The magnetization curve of the spin-(½, 1, ½) Heisenberg strip of corner-sharing triangles with pendant spins

Each cell n ∈ ℤ has spins aₙ, bₙ and cₙ of lengths ½, 1 and ½ (ħ = 1), and

H = H₀ − h Sᶻ_total, with H₀ = Σₙ [−aₙ·bₙ − bₙ·aₙ₊₁ + 0.5 aₙ·aₙ₊₁ + 1.5 bₙ·cₙ].

Bound M, the ground state's Sᶻ per cell, for h ≥ 0.

Bounds on energies, M and h are rounded outwards (lower ones down, upper ones up). Widths come from the printed bounds.

Let e(h) be the ground-state energy per cell. At h = 2, the translates of

K = −0.2 a₁·b₁ − 0.8 a₂·b₂ − b₁·a₂ + 0.5 a₁·a₂ + 0.75 b₁·c₁ + 0.75 b₂·c₂ − 0.3 aᶻ₁ − 1.7 aᶻ₂ − 0.95 bᶻ₁ − 1.05 bᶻ₂ − cᶻ₁ − cᶻ₂

add up to H. The lowest sectors of K begin at −3.996 for total Sᶻ = 1 (30 states), −4.188204 for 2 (17), −4.178 for 3 (6) and −4.125 for 4 (1). So e(2) ≥ −4.1883.

Below, L ≤ e comes in the same way from clusters of up to eight spins, with the best added operator that cancels between translates. These are separate certificates, which are not printed, and L(2) = −4.18247 improves on the bound from K. A matrix-product state with ⟨H₀⟩ ≤ ε and magnetization m (both rounded safely) gives e ≤ U = ε − hm, rounded up. Reversing all spins shows that M ≥ 0 for h > 0. A ground state at h is a trial state at h′, so (h′ − h)M ≤ U(h) − L(h′), and the best h′ on each side gives the last column. A cluster certificate proves M = 2 for h > 2.104.

h | ε | m | U | L | proved M
0 | −2.1824 | 1 | −2.1824 | −2.18264 | within ±1.01
0.2 | −2.1824 | 1 | −2.3824 | −2.38253 | 0.9988 to 1.0001
0.4 | −2.1824 | 1 | −2.5824 | −2.58251 | 0.99940 to 1.00005
0.6 | −2.1824 | 1 | −2.7824 | −2.7825 | 0.99967 to 1.00005
0.8 | −2.1824 | 1 | −2.9824 | −2.98249 | 0.99978 to 1.00006
1 | −2.1824 | 1 | −3.1824 | −3.18248 | 0.99983 to 1.00007
1.2 | −2.1824 | 1 | −3.3824 | −3.38247 | 0.99987 to 1.00009
1.4 | −2.1824 | 1 | −3.5824 | −3.58247 | 0.99989 to 1.00012
1.6 | −2.1824 | 1 | −3.7824 | −3.78247 | 0.99990 to 1.00018
1.8 | −2.1824 | 1 | −3.9824 | −3.98247 | 0.99992 to 1.00035
2 | −2.1824 | 1 | −4.1824 | −4.18247 | 0.99 to 1.72
2.2 | −0.125 | 2 | −4.525 | −4.525 | 2

The trial energy −2.1824 − h exceeds L(0.2) by at most 0.00013 and L(2) by at most 0.00007, so 1 − 0.00013/(h − 0.2) ≤ M ≤ 1 + 0.00007/(2 − h) in between. For 0.5 ≤ h ≤ 1.5, this keeps M within 0.99956 to 1.00014, where 1 is 1/2 of saturation. The trial state at h = 0 has, averaged over n, ⟨aᶻₙ⟩ = 0.482, ⟨bᶻₙ⟩ = 0.785, ⟨cᶻₙ⟩ = −0.267, ⟨aₙ·bₙ⟩ = 0.441, ⟨bₙ·aₙ₊₁⟩ = 0.441, ⟨aₙ·aₙ₊₁⟩ = 0.241 and ⟨bₙ·cₙ⟩ = −0.948.

At h = 1, the rows 0.2 and 2 give (−2.38253 + 3.1824)/0.8 ≤ M ≤ (−3.1824 + 4.18247)/1. That interval depends on the cluster (a run of sites in the order a₁, b₁, c₁, a₂, …) as follows. The row a₁…c₂ beats the −4.1883 of K on the same cluster, because K has only simple weights and no other added operator.

best of up to three clusters of each length, by the sum of both L | L(0.2) | L(2) | M(1) | width, as a part of saturation | time
a₁…a₂ | −2.393 | −4.226 | 0.986 to 1.044 | 2.9% | 0.06 s
c₁…a₃ | −2.3879 | −4.1873 | 0.993 to 1.005 | 0.60% | 0.1 s
a₁…c₂ | −2.3846 | −4.1837 | 0.9972 to 1.0013 | 0.21% | 0.3 s
b₁…b₃ | −2.38305 | −4.1827 | 0.9991 to 1.0003 | 0.060% | 0.9 s
first table (up to 8 spins) | −2.38253 | −4.18247 | 0.99983 to 1.00007 | 0.012% | 4 s

The rounded table can't prove an exactly flat plateau, but it limits how wide one can be. A state of magnetization M has ⟨H₀⟩ ≥ L + hM for every row of the first table. To be a ground state it must lie at or below every trial energy, which is possible only between the fields listed here for chosen values of M.

M | ⟨H₀⟩ ≥ | lowest h | highest h
0 | −2.18264 | 0 | (−2.1824 + 2.18264)/1 ≤ 0.01
1 | −2.18247 | 0 | (−0.125 + 2.18247)/(2 − 1) ≤ 2.06